Bounds on the magnetization of the periodic Anderson model on the cross-linked ladder at n = 23/8

Spin-½ electrons move on an infinite one-dimensional lattice with sites A and B in each cell. Each site i also has a second orbital, labelled i′. Each cell's bonds, with the far end's cell offset in brackets, are of three types:
  α (legs): A–A(1), B–B(1), with t = 1
  β (rungs): A–B, with t = 1
  γ (diagonals): A–B(1), B–A(1), with t = −0.2
Each site has five bonds.

  H = −Σ_bonds t T_ij + Σ_sites [U₂ d_i′ + ε′ n_i′ − v T_ii′],

with T_ij = Σ_σ (c†_iσ c_jσ + h.c.), n_i = n_i↑ + n_i↓ and d_i = n_i↑ n_i↓. Here U₂ = 6, ε′ = −3 and v = 1. There are n = 23/8 electrons per site, or 23/4 per cell. Let m be twice the total Sᶻ per site, and e(m) the lowest energy per site at that m. How large can m be in a ground state, with and without a field term −b m?

Bounds are rounded outwards (lower ones down, upper ones up), the lines' intercepts down and trial values Φ up. Percentages come from the printed numbers, and the percentage of saturation is rounded up.

Lower bounds come from Anderson's argument. In a symmetry-averaged state equivalent terms have equal means, so one cell of H − μ Σ (n_i + n_i′) − 2bSᶻ has the same mean as any cluster operator h with the same total coefficient for each type of term. That mean is at least the lowest level of h over all particle numbers. All sites are equivalent. The coefficients are optimized on the sites A0 B0 A1, and then on A0 B0 A1 B1, in 5 s a point. Sites are named by position, so B1 is site B of cell 1. Upper bounds are from matrix-product states of bond dimension up to 56. The gap between the two is given relative to the energy 0.445 that the lowest trial state gains over uncorrelated sites, filled at random so as to minimize just the on-site terms. These have energy −3.390.

At m = 1/8, with sites numbered from 1 as listed, the coefficients on three sites, at μ = 2.93 and b = 0, round to
  h = −0.8 T_11′ − 0.47 T_22′ − 0.73 T_33′ − 2 T_13 − T_12 + 0.4 T_23 + 5.4 d_1′ + 2.19 d_2′ + 4.41 d_3′ − 5.2 n_1′ − 2.29 n_2′ − 4.37 n_3′ − 2.72 n_1 − 1.01 n_2 − 2.13 n_3 − 0.03 Sᶻ_1 + 0.01 Sᶻ_2 + 0.02 Sᶻ_3.
With 0, 1, 2, … electrons the lowest levels are about 0.00, −5.63, −10.76, −15.18, −18.93, −21.42, −23.32, −24.72, −25.214, −25.218, −25.16, −24.35, −23.44. The proved minimum gives e ≥ [−25.2181 + 2.93 × 5.75]/2 ≥ −4.186. A separate certificate, not shown, has less rounded coefficients, and its own minimum over all particle numbers gives −4.184.

At m = 7/8, the coefficients on three sites, at μ = 3.07 and b = 0.63, round to
  h = −1.21 T_11′ − 0.09 T_22′ − 0.7 T_33′ − 2 T_13 − T_12 + 0.4 T_23 + 7.09 d_1′ + 0.67 d_2′ + 4.24 d_3′ − 7.2 n_1′ − 0.65 n_2′ − 4.29 n_3′ − 2.98 n_1 − 0.98 n_2 − 2.18 n_3 − 0.79 Sᶻ_1 − 0.88 Sᶻ_2 − 0.85 Sᶻ_3 − 1.58 Sᶻ_1′ − 0.07 Sᶻ_2′ − 0.87 Sᶻ_3′.
The levels are about 0.00, −8.34, −13.59, −18.22, −22.50, −24.53, −25.96, −26.64, −26.771, −26.767, −26.67, −26.05, −24.56. The proved minimum gives e ≥ [−26.7712 + 3.07 × 5.75 + 0.63 × 1.75]/2 ≥ −4.009. A separate certificate with less rounded coefficients gives −4.007.

The table's other lower bounds, including all those on 4 sites, come from separate certificates that are not shown. Unless stated otherwise, what follows uses the better lower bound in each row. Full polarization is m = 9/8. Each certificate holds at every m, as a line of slope b below e(m).
m | lower bound, 3 sites | lower bound, 4 sites | upper bound | gap | the better bound's line
0 | −4.184 | −4.057 | −3.832 | 51% | −4.057
1/8 | −4.184 | −4.057 | −3.833 | 50% | −4.057
3/8 | −4.184 | −4.057 | −3.833 | 50% | −4.059 + 0.003m
5/8 | −4.114 | −4.044 | −3.835 | 47% | −4.209 + 0.264m
7/8 | −4.007 | −3.953 | −3.832 | 27% | −4.601 + 0.74m
9/8 | −3.826 | −3.766 | −3.665 | 23% | –
At full polarization any large enough b will do, so no line is listed.

Without a field, no line may lie above a trial energy at the ground state's m. Here the state with m = 5/8 reaches −3.835, so m ≤ (−3.835 + 4.601)/0.74 ≤ 1.04. That is 93% of saturation at most. By convexity and spin reversal e(0) is the minimum, so full polarization costs at least −3.766 + 3.835 = 0.069 and at most −3.665 + 4.057 = 0.392 per site. To beat the state with m = 7/8, saturation needs b ≥ (−3.766 + 3.832)/0.25 ≥ 0.264.

In a field, m minimizes e − bm. A line a + sm and a trial value Φ of e − bm then require a + (s − b)m ≤ Φ.
  At b = 0.1 the state with m = 7/8 reaches −3.919, so m ≤ (−3.919 + 4.601)/(0.74 − 0.1) ≤ 1.07.
  At b = 0.3 the state with m = 7/8 reaches −4.094, so m ≥ (−4.094 + 4.057)/(0 − 0.3) ≥ 0.12.
  At b = 0.4 the state with m = 7/8 reaches −4.182, so m ≥ (−4.182 + 4.057)/(0 − 0.4) ≥ 0.31.
  At b = 0.6 the state with m = 7/8 reaches −4.357, so m ≥ (−4.357 + 4.057)/(0 − 0.6) ≥ 0.50.

Convexity also brackets the field that holds a given m between chords (lower limits under 0.01 are left out):
  m = 1/8: b ≤ (−3.832 + 4.057)/0.75 ≤ 0.30
  m = 3/8: b ≤ (−3.832 + 4.057)/0.5 ≤ 0.45
  m = 5/8: b ≤ (−3.665 + 4.044)/0.5 ≤ 0.76
  m = 7/8: b ≤ (−3.665 + 3.953)/0.25 ≤ 1.16